Counting the bound states of a sum of exponentials

A particle in three dimensions has H = −∇² + V with V = −4e^(−r) − 2e^(−2r) (ħ²/2m = 1). How many levels E₀ < E₁ < … lie below the continuum among s states? Also enclose the highest of them.

Bounds are rounded outwards (lower ones down, upper ones up). Gaps and percentages come from the rounded numbers as printed.

All levels below are those among s states. On u = rψ, with u(0) = 0, H acts as −u″ + Vu. Put z = 1 − e^(−r) ∈ (0, 1), so that z′ = 1 − z and V = −6 + 8z − 2z². The continuum starts at 0, which is also the min–max value of any level that doesn't exist.

The Hulthén potential V₀ = −4/z has levels eₙ = −(4 + (n + 1)²)²/(2n + 2)² while (n + 1)² < 4, and a continuum from −4. Since
  z(V − V₀ − 4) = 4 − 10z + 8z² − 2z³ = (1 − z)²(4 − 2z) ≥ 0
min–max gives E₁ ≥ −4 + 4 = 0. So there is at most one level among s states.

Take u = (1 + 7z/4)φ with φ = z e^(−3r/4), so that u′/φ = 1/z + 7/4 − 77z/16. Averaging over the normalized φ², ⟨zⁿ⁺¹⟩/⟨zⁿ⟩ = 2(n + 3)/(2n + 9), so ⟨1/z²⟩ = 35/8, ⟨1/z⟩ = 7/4, ⟨z⟩ = 2/3, ⟨z²⟩ = 16/33, ⟨z³⟩ = 160/429 and ⟨z⁴⟩ = 128/429. Then
  norm = ⟨1 + 7z/2 + 49z²/16⟩ = 1 + 7/3 + 49/33 = 53/11
  kinetic = ⟨1/z² + 7/(2z) − 105/16 − 539z/32 + 5929z²/256⟩ = 35/8 + 49/8 − 105/16 − 539/48 + 539/48 = 63/16
  potential = ⟨−6 − 13z + 61z²/8 + 35z³/2 − 49z⁴/8⟩ = −6 − 26/3 + 122/33 + 2800/429 − 784/429 = −2690/429
and E₀ ≤ (63/16 − 2690/429)/(53/11) < −0.484. That is below 0, so the count among s states is exactly one.

For real W(r), integrating ‖u′ + Wu‖² by parts gives H = A†A + U, with A = d/dr + W and U = V + W′ − W² (it is enough to treat u that vanish near r = 0). As A†A ≥ 0, E₀ ≥ inf U, and a number lies under U if the difference can be written with no negative term. With W = a/z + bz + kz², U = −(a² + a)/z² + a/z − 2ab + b − 6 + (−2ak − b + 2k + 8)z − (b² + 2k + 2)z² − 2bkz³ − k²z⁴, and inf U is largest near a = −0.859, b = 2.55 and k = −1.01. For W = −17/(20z) + 5z/2 − 19z²/20,
  W′ = 17/(20z²) − 17/(20z) + 5/2 − 22z/5 + 19z²/10 and W² = 289/(400z²) − 17/4 + 323z/200 + 25z²/4 − 19z³/4 + 361z⁴/400
  U = 51/(400z²) − 17/(20z) + 3/4 + 397z/200 − 127z²/20 + 19z³/4 − 361z⁴/400
  z²(U + 8/15) = 51/400 − 17z/20 + 77z²/60 + 397z³/200 − 127z⁴/20 + 19z⁵/4 − 361z⁶/400 = (z − 1/3)²[(z − 5/6)²[z(3173/1200 − 361z/400) + 22313/14400] + (1103/20736 − 283z/5400)] + (7/800)(z − 13/27)² ≥ 0
so E₀ ≥ −8/15 > −0.534.

So −0.534 ≤ E₀ ≤ −0.484, a gap of 10% of its binding energy. Numerically (uncertified) E₀ ≈ −0.4871. On the same scale the lower bound misses it by 9.6%, and the upper by 0.64%.